Pairing of 6 active electrons in shells of a circular disc: quasi-spin bounds

Above twelve frozen levels, the model keeps six levels at ε = 0, 1.9, 2, 3.2, 3.6, 4.6 (in model units), with room for Ω = 2, 2, 2, 2, 1, 2 time-reversed pairs. All 6 electrons are paired (seniority 0). With p_j pairs in level j, and S₊ = Σ S_j₊ creating a pair in any state,
H = 3.8 p₂ + 4 p₃ + 6.4 p₄ + 7.2 p₅ + 9.2 p₆ − G S₊S₋, G = 0.4.
Bound the lowest energy E in this sector.

Bounds are rounded outwards (lower ones down, upper ones up), and the terms that go into them to the safe side. Gaps come from the printed numbers, unless stated otherwise.

The levels are quasi-spins 1, 1, 1, 1, 1/2, 1, with S_j₊S_j₋ = p_j(Ω_j − p_j + 1). The Fermi sea p = (2, 1, 0, 0, 0, 0) gives E ≤ 3.8 − 0.4·(2·1 + 1·2) = 2.2. The total quasi-spin is ≤ 11/2, so its Casimir gives S₊S₋ ≤ 3·9 = 27 and E ≥ 3.8 − 0.4·27 = −7. The state φ that attains 27 fills each level to 3/11, and has energy (3/11)·54 − 10.8 ≤ 3.928.

Schur complement. The state φ draws 3 of 11 places without replacement, so its energy variance is (3·8/10)·[363.92/11 − (54/11)²] ≤ 21.5628. Orthogonal to φ the quasi-spin is ≤ 9/2, so S₊S₋ ≤ 2·8 and H ≥ 3.8 − 0.4·16 = −2.6. With φ's energy rounded down, the lower root of (3.9272 − E)(−2.6 − E) = 21.5628 gives E ≥ −5.013.

Pair vibrations (RPA). Close the lowest level, with two pairs and energy 0. Let b = S_j₋/√Ω_j above and S_j₊/√Ω_j below. Then b†b is at most the number of excitations and [b, b†] ≤ 1, so Bogoliubov's sum of squares for true bosons, if stable, still bounds H from below. Give the bosons the coupling 0.24, and bound the other 0.16 of G by the Casimir. The modes solve
2/z + 2/(3.8 − z) + 2/(4 − z) + 2/(6.4 − z) + 1/(7.2 − z) + 2/(9.2 − z) = 1/0.24.
At z = 2.1415 the left side is at most 0.933925 + 1.205909 + 1.076137 + 0.469649 + 0.197688 + 0.283347 < 1/0.24, so this chemical potential is stable, and the root below that is ≤ 0.9929. Its shift from the closed level gives the zero-point energy, and the extra pair counts at the chemical potential, so E ≥ 0 + 2.1415 − (0.9929 − 0) − 0.16·27 ≥ −3.172.

Two-level pieces. Write H as a sum of five pieces, each with one step of the spectrum and a share of G, so that E is at least the sum of their minima. With q pairs above level k, a piece is tridiagonal in q, for two quasi-spins that Perron–Frobenius makes maximal.
k | piece | quasi-spins | q | lowest ≥
1 | 3.8 q − 0.252 S₊S₋ | 1, 9/2 | 1 to 3 | 0.1895
2 | 0.2 q − 0.016 S₊S₋ | 2, 7/2 | 0 to 3 | −0.1871
3 | 2.4 q − 0.124 S₊S₋ | 3, 5/2 | 0 to 3 | −1.9082
4 | 0.8 q − 0.004 S₊S₋ | 4, 3/2 | 0 to 3 | −0.0731
5 | 2 q − 0.004 S₊S₋ | 9/2, 1 | 0 to 2 | −0.0844
Piece 1 has diagonal (1.028, 3.064, 6.108) and off-diagonal −0.252·(√32, √42). Shifted by −0.1895, its pivots are 0.839, 0.451, 0.0042 > 0.
Piece 2 has diagonal (−0.096, −0.008, 0.144, 0.36) and off-diagonal −0.016·(√42, √72, √60). Shifted by 0.1871, its pivots are 0.0911, 0.0611, 0.0293, 0.023 > 0.
Piece 5 has diagonal (−0.084, 1.928, 3.956) and off-diagonal −0.004·(√42, √32). Shifted by 0.0844, its pivots are 0.000400, 0.332, 4.0 > 0.
Summing all five, E ≥ −2.064.

Barta. No off-diagonal element of H is positive, so E is at least the least local energy Hψ/ψ of any ψ > 0. With the amplitude Π x_j^p_j on each placement of the 3 pairs, Hψ/ψ = Σ 2ε_j p_j − G[3 + (Σ p_j/x_j)(Σ (Ω_j − p_j) x_j)]. For x = 1, 0.354, 0.331, 0.229, 0.208, 0.167, the five lowest of the 45 fillings p and the highest are
(0, 0, 0, 0, 1, 2): 25.6 − 0.4·(3 + 16.7838·3.828) ≥ −1.300
(0, 1, 2, 0, 0, 0): 11.8 − 0.4·(3 + 8.8672·3.354) ≥ −1.297
(2, 0, 1, 0, 0, 0): 4 − 0.4·(3 + 5.0212·2.039) ≥ −1.296
(2, 1, 0, 0, 0, 0): 3.8 − 0.4·(3 + 4.8249·2.016) ≥ −1.291
(0, 0, 0, 1, 0, 2): 24.8 − 0.4·(3 + 16.3429·3.807) ≥ −1.287
(1, 0, 0, 0, 0, 2): 18.4 − 0.4·(3 + 12.9761·3.036) ≥ 1.441
So E ≥ −1.300.

The projected BCS state (S₁₊ + 0.34 S₂₊ + 0.32 S₃₊ + 0.19 S₄₊ + 0.16 S₅₊ + 0.13 S₆₊)³|0⟩/3! has a squared norm of about 0.856, the t³ coefficient of (1 + t)² (1 + 0.1156 t)² (1 + 0.1024 t)² (1 + 0.0361 t)² (1 + 0.0256 t) (1 + 0.0169 t)². It has ⟨p⟩ ≈ 1.64, 0.537, 0.483, 0.184, 0.0660, 0.0880 and, from unrounded values, Σ 2ε_j⟨p_j⟩ ≤ 6.43206 and ⟨S₊S₋⟩ ≥ 17.84456, so E ≤ 6.43206 − 0.4·17.84456 ≤ −0.7057. Barta's least and greatest local energies Hψ/ψ for a converged ψ > 0 (45 components, 20 ms) give −0.7246 ≤ E ≤ −0.7245, with ⟨p⟩ ≈ 1.65, 0.540, 0.485, 0.177, 0.0686, 0.0809. That upper bound is a gain of 2.9245 on the sea, of which this projected state misses 0.64%.

The column G = 0.4 gives the gap from each lower bound above to −0.7245, as a share of that gain. The other two use their own gains, and retuned, unrounded bounds.
method | G = 0.1 | G = 0.4 | G = 1.6 | time
Casimir | 884% | 215% | 36% | <1 ms
Schur | 1204% | 147% | 4.2% | <1 ms
bosons | 8.9% | 84% | 22% | 0.2 s
two-level pieces | 223% | 46% | 2.9% | 0.2 s
Barta | 67% | 20% | 0.92% | 50 ms